Building Bazley's bound for ¹Σg⁺, ³Σu⁺ and ¹Σu⁺ in He₂H₂⁴⁺ (line with spacings R, 2R/3 and R, R = 1.5 bohr)

Two electrons move in the continuum around fixed nuclei: He(1), H(1), H(2) and He(2) lie on a line in that order, with spacings R, 2R/3 and R, where R = 1.5. In atomic units Ĥ = h₁ + h₂ + 1/r₁₂, with h = −∇²/2 − 2/r_He(1) − 1/r_H(1) − 1/r_H(2) − 2/r_He(2). Energies omit the nuclear repulsion, 1/1 + 2·2/1.5 + 2·2/2.5 + 4/4 ≈ 6.267. The point group is D∞h, of whose rotations about the z axis only multiples of 45° are used to sort the states. In each of the sectors ¹Σg⁺ (totally symmetric), ³Σu⁺ (transforming like z) and ¹Σu⁺, the levels are E₀ ≤ E₁ ≤ …, with each multiplet counted once. Which configurations carry the lower bound on E₀?

Bounds are rounded outwards (lower ones down, upper ones up), and M's diagonal is rounded up with a margin. Gaps and percentages come from the printed numbers.

The states of h below −1.11 are counted by the eigenvalues above 1 of its Birman–Schwinger kernel. Expanding that in 1540 Sturmians, with a bound on the rest, shows that eigenvalue number 18 is at most 0.967, so there are only 17: 4×σg + 3×σu + 3×πu + πg + δg. Gaussian orbitals |i⟩ approximate those, and 2×σu + πg + 2×σg + πu more, marked °, allow for correlation. Bounds on their residuals prove h ≥ Σ eᵢ|i⟩⟨i| − 1.11(1 − P), where P projects on all 25. These are the main ones used below, with their radius about the centre of charge, their mean inverse distance from each kind of centre (which shows where they sit) and their e:

orbital | √⟨r²⟩ | ⟨1/r_He(1)⟩ | ⟨1/r_H(1)⟩ | e
1σg | 1.68 | 0.88 | 0.87 | −3.790
1σu | 2.00 | 1.11 | 0.61 | −3.623
2σg | 1.67 | 0.83 | 1.00 | −3.061
1πu | 1.97 | 0.45 | 0.62 | −2.093
2σu | 1.9 | 0.66 | 0.87 | −1.972
1πg | 2.5 | 0.48 | 0.47 | −1.725
3σg | 2.7 | 0.39 | 0.50 | −1.694
3σu | 3.3 | 0.45 | 0.35 | −1.470
5σg° | 2.8 | 0.61 | 0.64 | −0.888

Without repulsion a configuration has its bare energy, the sum of its e. A state with an electron outside P is only known to lie above −3.790 − 1.11 = −4.900, a ceiling on every bound from these orbitals. Bazley's projection restores part of the repulsion: by Cauchy–Schwarz, 1/r₁₂ is at least the operator that is (Q r₁₂ Q)⁻¹ on a set Q of configurations and 0 elsewhere, so that replacement lowers every level. A bound is set either by an eigenvalue of the matrix inside Q or by something left outside. Q starts from the lowest configuration. Each later step adds the lowest one outside if that holds the bound down, and otherwise the one that gains most at that step. The first few give a certificate: with their bare energies D on a diagonal and a rounded matrix M ≥ Q r₁₂ Q, completing squares in D + M⁻¹ − x leaves as many negative ones as there are eigenvalues below x. That is done with the exact M⁻¹ and shown rounded, without terms under 0.0005, and rounding M and x can leave it a little below the table's row for the same configurations. The conclusions use each table's last row, and not these short certificates.

¹Σg⁺ has 6·7/2 (σg⊗σg) + 5·6/2 (σu⊗σu) + 4·5/2 (πu⊗πu) + 2·3/2 (πg⊗πg) + 1·2/2 (δg⊗δg) = 50 configurations. From above, 256 correlated Gaussians give −7.1116, which leaves 0.4684 to recover from bare (1σg)².

added to Q | its bare energy | bound set by | E₀ ≥ | recovered
(1σg)² | −3.790 − 3.790 = −7.580 | (1σu)² | −7.246 | 71.3%
(1σu)² | −3.623 − 3.623 = −7.246 | Q's matrix | −7.134 | 95.2%
1σg 2σg | −3.790 − 3.061 = −6.851 | Q's matrix | −7.126 | 96.9%
1σg 3σg | −3.790 − 1.694 = −5.484 | Q's matrix | −7.124 | 97.4%
1σg 5σg° | −3.790 − 0.888 = −4.678 | Q's matrix | −7.122 | 97.8%
(2σg)² | −3.061 − 3.061 = −6.122 | Q's matrix | −7.121 | 98.0%
(1πu)² | −2.093 − 2.093 = −4.186 | Q's matrix | −7.120 | 98.2%
all 50 |  | Q's matrix | −7.117 | 98.8%

For the first three, with x = −7.127:

rows of M | rows of M⁻¹, to four decimals | diagonal of D + M⁻¹ − x
2.103  −0.947  0.409 | 0.5778  0.2192  −0.0185 | 0.1248
−0.947  2.419  −0.915 | 0.2192  0.5868  0.2316 | 0.4678
0.409  −0.915  1.931 | −0.0185  0.2316  0.6315 | 0.9075

The quadratic form is about 0.908(v₃ − 0.020v₁ + 0.255v₂)² + 0.409(v₂ + 0.548v₁)² + 0.0018v₁². Outside Q nothing is below (2σg)² at −6.122, so E₀ ≥ −7.127, against the table's −7.126. Ignoring everything outside Q, (1σg)² alone, with its own ⟨r₁₂⟩, would give the false −7.580 + 1/2.102 ≈ −7.104. Using only M's diagonal would give −7.104, which is 0.0076 above the upper bound.

³Σu⁺ has 6·5 (σg⊗σu) + 4·2 (πu⊗πg) = 38 configurations. From above, 256 correlated Gaussians give −7.0838, which leaves 0.3292 to recover from bare 1σg 1σu.

added to Q | its bare energy | bound set by | E₀ ≥ | recovered
1σg 1σu | −3.790 − 3.623 = −7.413 | Q's matrix | −7.105 | 93.6%
1σu 2σg | −3.623 − 3.061 = −6.684 | Q's matrix | −7.092 | 97.5%
1σg 2σu | −3.790 − 1.972 = −5.762 | Q's matrix | −7.091 | 97.8%
2σg 2σu | −3.061 − 1.972 = −5.033 | Q's matrix | −7.090 | 98.1%
1σu 3σg | −3.623 − 1.694 = −5.317 | Q's matrix | −7.089 | 98.4%
1σu 5σg° | −3.623 − 0.888 = −4.511 | Q's matrix | −7.089 | 98.4%
1πu 1πg | −2.093 − 1.725 = −3.818 | Q's matrix | −7.088 | 98.7%
all 38 |  | Q's matrix | −7.087 | 99.0%

For the first three, with x = −7.092:

rows of M | rows of M⁻¹, to four decimals | diagonal of D + M⁻¹ − x
3.25  −0.83  0.29 | 0.3342  0.0960  −0.0220 | 0.0132
−0.83  2.78  −0.48 | 0.0960  0.4007  0.0712 | 0.8087
0.29  −0.48  2.31 | −0.0220  0.0712  0.4505 | 1.7805

The quadratic form is about 1.780(v₃ − 0.012v₁ + 0.040v₂)² + 0.806(v₂ + 0.120v₁)² + 0.0013v₁². Outside Q nothing is below 1σu 3σg at −5.317, so E₀ ≥ −7.092, against the table's −7.091.

¹Σu⁺ has 6·5 (σg⊗σu) + 4·2 (πu⊗πg) = 38 configurations. From above, 256 correlated Gaussians give −6.5873, which leaves 0.8257 to recover from bare 1σg 1σu.

added to Q | its bare energy | bound set by | E₀ ≥ | recovered
1σg 1σu | −3.790 − 3.623 = −7.413 | 1σu 2σg | −6.684 | 88.3%
1σu 2σg | −3.623 − 3.061 = −6.684 | Q's matrix | −6.674 | 89.5%
1σg 2σu | −3.790 − 1.972 = −5.762 | Q's matrix | −6.666 | 90.5%
2σg 2σu | −3.061 − 1.972 = −5.033 | Q's matrix | −6.660 | 91.2%
1πu 1πg | −2.093 − 1.725 = −3.818 | Q's matrix | −6.655 | 91.8%
1σu 3σg | −3.623 − 1.694 = −5.317 | Q's matrix | −6.651 | 92.3%
1σg 3σu | −3.790 − 1.470 = −5.260 | Q's matrix | −6.647 | 92.8%
all 38 |  | Q's matrix | −6.621 | 95.9%

For the first three, with x = −6.667:

rows of M | rows of M⁻¹, to four decimals | diagonal of D + M⁻¹ − x
1.351  −0.465  0.223 | 0.8111  0.1966  −0.0195 | 0.0651
−0.465  1.849  −0.701 | 0.1966  0.6624  0.1904 | 0.6454
0.223  −0.701  2.209 | −0.0195  0.1904  0.5151 | 1.4201

The quadratic form is about 1.420(v₃ − 0.014v₁ + 0.134v₂)² + 0.620(v₂ + 0.321v₁)² + 0.0008v₁². Outside Q nothing is below 1σu 3σg at −5.317, so E₀ ≥ −6.667, against the table's −6.666.

Taking out of the full Q every configuration with an orbital of one symmetry lowers the bounds by:

orbitals | ¹Σg⁺ | ³Σu⁺ | ¹Σu⁺
σg | 0.463 (to bare (1σg)²) | 0.326 (to bare 1σg 1σu) | 0.792 (to bare 1σg 1σu)
σu | 0.129 (to bare (1σu)²) | 0.326 (to bare 1σg 1σu) | 0.792 (to bare 1σg 1σu)
πu | 0.002 | under 0.001 | 0.009
πg | 0.001 | under 0.001 | 0.009
δg | under 0.001 | unused | unused

The full bounds took 29 s. In the vector that attains each (uncertified), the slack comes from the projected repulsion and from replacing h by e. Those two parts reach from the unrounded bound up to that vector's own true energy, and so need not add up to the gap to the Gaussians' upper bound. That gap is also given relative to the ionization energy (the ion's ground energy, from a separate trial function, less this level's upper bound: −3.789 + 7.111 = 3.322 for ¹Σg⁺, −3.789 + 7.083 = 3.294 for ³Σu⁺, −3.789 + 6.587 = 2.798 for ¹Σu⁺).

sector | leading weights | true − projected repulsion | ⟨h₁ + h₂⟩ − bare | gap
¹Σg⁺ | (1σg)² 0.717, (1σu)² 0.257, 1σg 2σg 0.023 | 0.3629 − 0.3577 = 0.0052 | 0.0013 | 0.0054 (0.16%)
³Σu⁺ | 1σg 1σu 0.982, 1σu 2σg 0.017, 1σg 2σu 0.00030 | 0.3142 − 0.3132 = 0.0010 | 0.0015 | 0.0032 (0.097%)
¹Σu⁺ | 1σg 1σu 0.860, 1σu 2σg 0.127, 1σg 2σu 0.0062 | 0.7163 − 0.6736 = 0.0427 | 0.0023 | 0.0337 (1.2%)